The Hartree–Fock weight in oxamide, from energy moments

Oxamide, C₂H₄N₂O₂, is the planar all-trans zigzag NH₂–C(O)–C(O)–NH₂, numbered 1 to 4 in that order, with O5 on C2 and O6 on C3. Its chain bonds lie in the yz plane at ±30° to +y, with the even atoms towards +z, and all its angles are 120°. Its bonds, and their symmetric copies, are N1–C2 = 1.35, C2–C3 = 1.52, C2–O5 = 1.23 and N–H = 1.01 Å. Ĥ is the Coulomb Hamiltonian of 8 π electrons (38 more are frozen) in 6 orbitals: π₁² π₂² π₃² π₄² of Hartree–Fock (RHF) in cc-pVDZ, and the 2 virtual π combinations closest to the STO-3G space. Its rounded integrals define a finite-basis problem, not the continuum one. Energies are in mEh, with totals counted from E(RHF) = −336.749 Eh. The Fock levels are π₁ −614 (23% each on C2 and C3), π₂ −546 (18% each on O5 and O6), π₃ −424 (28% each on N1 and N4), π₄ −412 (31% each on N1 and N4), π₅ 181 (27% each on C2 and C3) and π₆ 363 (35% each on C2 and C3). Percentages are uncertified weights of orbitals on atoms and, below, of vectors in excitations i → a of the RHF determinant (only the largest are listed).

ψ is the lowest of 57 ¹Ag states (in C₂h), with energy E₀. Bound w = |⟨Φ|ψ⟩|², for the RHF determinant Φ, from its Lanczos coefficients a_k (diagonal) and b_k, which encode its energy moments, and a sharp floor under the second level. Bounds are rounded outwards. Widths are taken from the printed bounds; other table entries, intermediate steps and diagnostics use unrounded values.

As exceptions, (V/D)², the share of the variance and the share of the slack come from the printed numbers.

The second ¹Ag level (84% π₄ → π₅), rounded down, is β = 311. A verified Cholesky factorization of Ĥ − β plus a rank-one term proves that only ψ lies below it (this step needs the whole matrix, and is not timed below). So w is Φ's whole weight below 311. These are the heaviest excitations in ψ, each with the norm V and mean energy D of its part of ĤΦ, and the first-order weight (V/D)² (all uncertified):
excitation | coupling V | energy D | (V/D)² | weight in ψ
π₃ π₄ → π₅ π₆ | 92 | 1264 | 0.0053 | 0.0088
π₁ π₂ → π₅ π₆ | 104 | 1414 | 0.0054 | 0.0078
π₃² → π₅² | 59 | 793 | 0.0055 | 0.0051
π₄² → π₅² | 53 | 777 | 0.0047 | 0.0040
π₁² → π₅² | 64 | 1045 | 0.0038 | 0.0029

Their V² make up 66% of the variance, b₁² = 212.62². With a₁ = 0, Cantelli's inequality gives w ≥ 311²/(311² + 212.62²) ≈ 0.681. Next, a₂ = 1063.04, so the Ritz values are 531.52 ∓ √(531.52² + 212.62²) = −40.95 and 1103.99. As E₀ is below the first, averaging (Ĥ − 1103.99)² in Φ gives w ≤ (212.62² + 1103.99²)/1144.94² ≈ 0.965 (Gauss). For the other side, the pivots of the Lanczos matrix minus β start from d₁ = −311, with d₂ = 1063.04 − 311 + 212.62²/311 = 897.4. Closing the chain with a* = β + b₂²/d₂ = 311 + 337.74²/897.4 = 438.1 makes β an eigenvalue, with the levels −51.3, 311 and 1241.4 (Gauss–Radau) and the lowest eigenvector (1, −0.2413, 0.1665). No spectrum with these moments has less weight below β (Chebyshev–Markov–Stieltjes), so w ≥ 1/(1 + 0.2413² + 0.1665²) ≈ 0.920.

Repeating this for 7 steps (0.2 ms to find a_k and b_k), the lowest levels also enclose E₀ (Lehmann, Ritz). The last column uses the uncertified w = 0.95168:
k | a_k | b_k | d_k | a* | E₀ ≥ | E₀ ≤ | w ≥ | w ≤ | width/(1 − w)
1 | 0 | 213 | −311 | 166 | −145.4 | 0 | 0.681 | 1 | 6.6
2 | 1063 | 338 | 897 | 438 | −51.3 | −40.9 | 0.920 | 0.965 | 0.93
3 | 1547 | 810 | 1108 | 903 | −46.1 | −43.6 | 0.944 | 0.958 | 0.29
4 | 1537 | 535 | 634 | 763 | −45.20 | −44.72 | 0.9499 | 0.9535 | 0.075
5 | 1467 | 595 | 704 | 813 | −45.04 | −44.93 | 0.95121 | 0.95215 | 0.019
6 | 1711 | 565 | 899 | 666 | −44.988 | −44.969 | 0.95164 | 0.95184 | 0.0041
7 | 995 | 555 | 329 | 1245 | −44.9844 | −44.9801 | 0.951670 | 0.951726 | 0.0012

At k = 3, 55% of the slack is in the lower bound, whose spectrum puts 0.021 at 311. The true second level has 0.0028, and the heaviest excited levels have 0.011 at 487 (60% π₁ → π₅), 0.011 at 980 (18% π₁ π₂ → π₅ π₆) and 0.0047 at 1004 (31% π₁ π₃ → π₅ π₆), uncertified. Lowering β to 133 or 26 would leave w ≥ 0.918 or 0.777. Knowing E₀ = −44.98 would give Eckart's w ≥ 311/355.98 ≈ 0.873, and Gordon's w ≤ 1/(1 + (44.98/212.62)²) ≈ 0.958, and then [0.9467, 0.9534] at k = 2, [0.9504, 0.9520] at k = 3 and [0.95144, 0.95175] at k = 4.

Varying C2–C3, with new orbitals each time:
C2–C3 | b₁ | a₂ | b₂ | β | w ≥ (Cantelli) | w at k = 2 | w later | heaviest excitation
1.30 Å | 217 | 1055 | 373 | 269 | 0.605 | [0.897, 0.963] | [0.9462, 0.9479] at k = 5 | 0.89% π₃ π₄ → π₅ π₆
1.52 Å | 213 | 1063 | 338 | 311 | 0.681 | [0.920, 0.965] | [0.9499, 0.9535] at k = 4 | 0.88% π₃ π₄ → π₅ π₆
1.70 Å | 210 | 1069 | 321 | 333 | 0.715 | [0.930, 0.966] | [0.9525, 0.9554] at k = 4 | 0.86% π₃ π₄ → π₅ π₆
1.80 Å | 209 | 1074 | 315 | 342 | 0.728 | [0.933, 0.967] | [0.9537, 0.9563] at k = 4 | 0.85% π₃ π₄ → π₅ π₆